Building Bazley's bound for ¹A₁′, ³E′ and ¹E′ in two electrons on six charges 3/4 (triangle with its midpoints, R = 2.5 bohr)

Two electrons move in the continuum around fixed point charges: X(1), X(2) and X(3) form an equilateral triangle of side 2R, and X(4), X(5) and X(6) are the midpoints of the sides opposite them, in that order, where R = 2.5. In atomic units Ĥ = h₁ + h₂ + 1/r₁₂, with h = −∇²/2 − (3/4)/r_X(1) − (3/4)/r_X(2) − (3/4)/r_X(3) − (3/4)/r_X(4) − (3/4)/r_X(5) − (3/4)/r_X(6). Energies omit the Coulomb energy among the centres, 9·(9/16)/2.5 + 3·(9/16)/4.33 + 3·(9/16)/5 ≈ 2.752. The point group is D3h, with X(1) at (2.89, 0, 0) and X(4) at (−1.44, 0, 0) and the others placed by symmetry. In each of the sectors ¹A₁′ (totally symmetric), ³E′ (transforming like x) and ¹E′, the levels are E₀ ≤ E₁ ≤ …, with each multiplet counted once. Which configurations carry the lower bound on E₀?

Bounds are rounded outwards (lower ones down, upper ones up). Gaps and percentages come from the printed numbers.

The states of h below −0.468 are counted by the eigenvalues above 1 of its Birman–Schwinger kernel. Expanding that in 1224 Sturmians, with a bound on the rest, shows that eigenvalue number 29 is at most 0.978, so there are only 28: 6×a₁′ + 6×e′ + 3×a₂″ + 3×e″ + a₂′. Gaussian orbitals |i⟩ approximate those, and 2×a₁′ + e′ + e″ more allow for correlation. Bounds on their residuals prove h ≥ Σ eᵢ|i⟩⟨i| − 0.468(1 − P), where P projects on all 34. These are the main ones used below, with their radius about the centre of charge, their mean inverse distance from each kind of centre (which shows where they sit) and their e:

orbital | √⟨r²⟩ | ⟨1/r_X(1)⟩ | ⟨1/r_X(4)⟩ | e
1a₁′ | 1.86 | 0.36 | 0.62 | −1.7985
1e′ | 2.49 | 0.40 | 0.51 | −1.4434
1a₂″ | 2.71 | 0.30 | 0.40 | −1.1124
2a₁′ | 3.27 | 0.42 | 0.38 | −1.1005
2e′ | 3.0 | 0.40 | 0.44 | −1.0907
1e″ | 3.6 | 0.28 | 0.32 | −0.8330
3a₁′ | 3.8 | 0.27 | 0.30 | −0.8194
3e′ | 4.4 | 0.26 | 0.31 | −0.7771
5a₁′ | 5.8 | 0.22 | 0.23 | −0.5993
6e′ | 6.9 | 0.18 | 0.20 | −0.4856

Without repulsion a configuration has its bare energy, the sum of its e. A state with an electron outside P is only known to lie above −1.7985 − 0.468 = −2.2665, a ceiling on every bound from these orbitals. Bazley's projection restores part of the repulsion: by Cauchy–Schwarz, 1/r₁₂ is at least the operator that is (Q r₁₂ Q)⁻¹ on a set Q of configurations and 0 elsewhere, so that replacement lowers every level. A bound is set either by an eigenvalue of the matrix inside Q or by something left outside. Q starts from the lowest configuration. Each later step adds the lowest one outside if that holds the bound down, and otherwise the one that gains most at that step. The first few give a certificate: with their bare energies D on a diagonal and a rounded matrix M ≥ Q r₁₂ Q, completing squares in D + M⁻¹ − x leaves as many negative ones as there are eigenvalues below x. That is done with the exact M⁻¹ and shown rounded, without terms under 0.0005, and rounding M and x can leave it a little below the table's row for the same configurations. The conclusions use each table's last row, and not these short certificates.

¹A₁′ has 8·9/2 (a₁′⊗a₁′) + 7·8/2 (e′⊗e′) + 3·4/2 (a₂″⊗a₂″) + 4·5/2 (e″⊗e″) + 1·2/2 (a₂′⊗a₂′) = 81 configurations. From above, 128 correlated Gaussians give −3.1343, which leaves 0.4627 to recover from bare (1a₁′)².

added to Q | its bare energy | bound set by | E₀ ≥ | recovered
(1a₁′)² | −1.7985 − 1.7985 = −3.5970 | Q's matrix | −3.1816 | 89.8%
(1e′)² | −1.4434 − 1.4434 = −2.8868 | Q's matrix | −3.1697 | 92.3%
1a₁′ 2a₁′ | −1.7985 − 1.1005 = −2.8990 | Q's matrix | −3.1616 | 94.1%
(1a₂″)² | −1.1124 − 1.1124 = −2.2248 | Q's matrix | −3.1595 | 94.6%
1e′ 3e′ | −1.4434 − 0.7771 = −2.2205 | Q's matrix | −3.1580 | 94.9%
1a₁′ 3a₁′ | −1.7985 − 0.8194 = −2.6179 | Q's matrix | −3.1565 | 95.2%
1a₁′ 5a₁′ | −1.7985 − 0.5993 = −2.3978 | Q's matrix | −3.1554 | 95.4%
all 81 |  | Q's matrix | −3.1463 | 97.4%

For the first three, with x = −3.165:

rows of M | rows of M⁻¹, to four decimals | diagonal of D + M⁻¹ − x
2.42  −0.67  0.63 | 0.4537  0.0827  −0.0675 | 0.0217
−0.67  3.12  −0.68 | 0.0827  0.3502  0.0547 | 0.6284
0.63  −0.68  3.40 | −0.0675  0.0547  0.3176 | 0.5836

The quadratic form is about 0.628(v₂ + 0.132v₁ + 0.087v₃)² + 0.579(v₃ − 0.129v₁)² + 0.0012v₁². Outside Q nothing is below 1a₁′ 3a₁′ at −2.6179, so E₀ ≥ −3.165, against the table's −3.1616.

³E′ has 8·7 (a₁′⊗e′) + 7·6/2 (e′⊗e′) + 7·1 (e′⊗a₂′) + 3·4 (a₂″⊗e″) + 4·3/2 (e″⊗e″) = 102 configurations. From above, 128 correlated Gaussians give −2.9188, which leaves 0.3231 to recover from bare 1a₁′ 1e′.

added to Q | its bare energy | bound set by | E₀ ≥ | recovered
1a₁′ 1e′ | −1.7985 − 1.4434 = −3.2419 | Q's matrix | −2.9424 | 92.7%
1e′ 2a₁′ | −1.4434 − 1.1005 = −2.5439 | Q's matrix | −2.9356 | 94.8%
1e′ 2e′ | −1.4434 − 1.0907 = −2.5341 | Q's matrix | −2.9321 | 95.9%
1a₁′ 3e′ | −1.7985 − 0.7771 = −2.5756 | Q's matrix | −2.9297 | 96.6%
1e′ 5a₁′ | −1.4434 − 0.5993 = −2.0427 | Q's matrix | −2.9290 | 96.8%
2a₁′ 3e′ | −1.1005 − 0.7771 = −1.8776 | Q's matrix | −2.9284 | 97.0%
1a₂″ 1e″ | −1.1124 − 0.8330 = −1.9454 | Q's matrix | −2.9279 | 97.2%
all 102 |  | Q's matrix | −2.9235 | 98.5%

For the first three, with x = −2.934:

rows of M | rows of M⁻¹, to four decimals | diagonal of D + M⁻¹ − x
3.35  −0.70  −0.51 | 0.3152  0.0511  0.0398 | 0.0073
−0.70  4.09  0.29 | 0.0511  0.2542  −0.0130 | 0.6443
−0.51  0.29  3.67 | 0.0398  −0.0130  0.2790 | 0.6789

The quadratic form is about 0.679(v₃ + 0.059v₁ − 0.019v₂)² + 0.644(v₂ + 0.081v₁)² + 0.0008v₁². Outside Q nothing is below 1a₁′ 2e′ at −2.8892, so E₀ ≥ −2.934, against the table's −2.9321.

¹E′ has 8·7 (a₁′⊗e′) + 7·8/2 (e′⊗e′) + 7·1 (e′⊗a₂′) + 3·4 (a₂″⊗e″) + 4·5/2 (e″⊗e″) = 113 configurations. From above, 128 correlated Gaussians give −2.7842, which leaves 0.4577 to recover from bare 1a₁′ 1e′.

added to Q | its bare energy | bound set by | E₀ ≥ | recovered
1a₁′ 1e′ | −1.7985 − 1.4434 = −3.2419 | 1a₁′ 2e′ | −2.8892 | 77.1%
1a₁′ 2e′ | −1.7985 − 1.0907 = −2.8892 | (1e′)² | −2.8868 | 77.6%
(1e′)² | −1.4434 − 1.4434 = −2.8868 | Q's matrix | −2.8263 | 90.8%
1e′ 2e′ | −1.4434 − 1.0907 = −2.5341 | Q's matrix | −2.8168 | 92.9%
1a₁′ 3e′ | −1.7985 − 0.7771 = −2.5756 | Q's matrix | −2.8103 | 94.3%
1a₂″ 1e″ | −1.1124 − 0.8330 = −1.9454 | Q's matrix | −2.8086 | 94.7%
1a₁′ 6e′ | −1.7985 − 0.4856 = −2.2841 | Q's matrix | −2.8074 | 94.9%
all 113 |  | Q's matrix | −2.7982 | 96.9%

For the first four, with x = −2.82:

rows of M | rows of M⁻¹, to four decimals | diagonal of D + M⁻¹ − x
2.41  −0.33  0.13  −0.62 | 0.4405  0.0440  0.0010  0.0763 | 0.0186
−0.33  3.25  −0.80  0.04 | 0.0440  0.3320  0.0811  0.0115 | 0.2628
0.13  −0.80  3.25  −0.33 | 0.0010  0.0811  0.3307  0.0299 | 0.2639
−0.62  0.04  −0.33  3.56 | 0.0763  0.0115  0.0299  0.2968 | 0.5827

The quadratic form is about 0.583(v₄ + 0.131v₁ + 0.020v₂ + 0.051v₃)² + 0.263(v₂ + 0.162v₁ + 0.307v₃)² + 0.238(v₃ − 0.067v₁)² + 0.0007v₁². Outside Q nothing is below 1a₁′ 3e′ at −2.5756, so E₀ ≥ −2.82, against the table's −2.8168.

Taking out of the full Q every configuration with an orbital of one symmetry lowers the bounds by:

orbitals | ¹A₁′ | ³E′ | ¹E′
a₁′ | 0.4507 (to bare (1a₁′)²) | 0.3184 (to bare 1a₁′ 1e′) | 0.4437 (to bare 1a₁′ 1e′)
e′ | 0.0154 | 0.3184 (to bare 1a₁′ 1e′) | 0.4437 (to bare 1a₁′ 1e′)
a₂″ | 0.0027 | 0.0008 | 0.0029
e″ | 0.0006 | 0.0008 | 0.0030
a₂′ | under 0.0001 | 0.0001 | 0.0002

The full bounds took 57 s. In the vector that attains each (uncertified), the slack comes from the projected repulsion and from replacing h by e. Those two parts reach from the unrounded bound up to that vector's own true energy, and so need not add up to the gap to the Gaussians' upper bound. That gap is also given relative to the ionization energy (the ion's ground energy, from a separate trial function, less this level's upper bound: −1.798 + 3.134 = 1.336 for ¹A₁′, −1.798 + 2.918 = 1.120 for ³E′, −1.798 + 2.784 = 0.986 for ¹E′).

sector | leading weights | true − projected repulsion | ⟨h₁ + h₂⟩ − bare | gap
¹A₁′ | (1a₁′)² 0.941, (1e′)² 0.028, 1a₁′ 2a₁′ 0.024 | 0.4228 − 0.4067 = 0.0161 | 0.0011 | 0.0120 (0.90%)
³E′ | 1a₁′ 1e′ 0.978, 1e′ 2a₁′ 0.0081, 1e′ 2e′ 0.0042 | 0.3086 − 0.3041 = 0.0045 | 0.0012 | 0.0047 (0.42%)
¹E′ | 1a₁′ 1e′ 0.898, 1a₁′ 2e′ 0.043, 1e′ 2e′ 0.021 | 0.4110 − 0.3905 = 0.0205 | 0.0013 | 0.0140 (1.4%)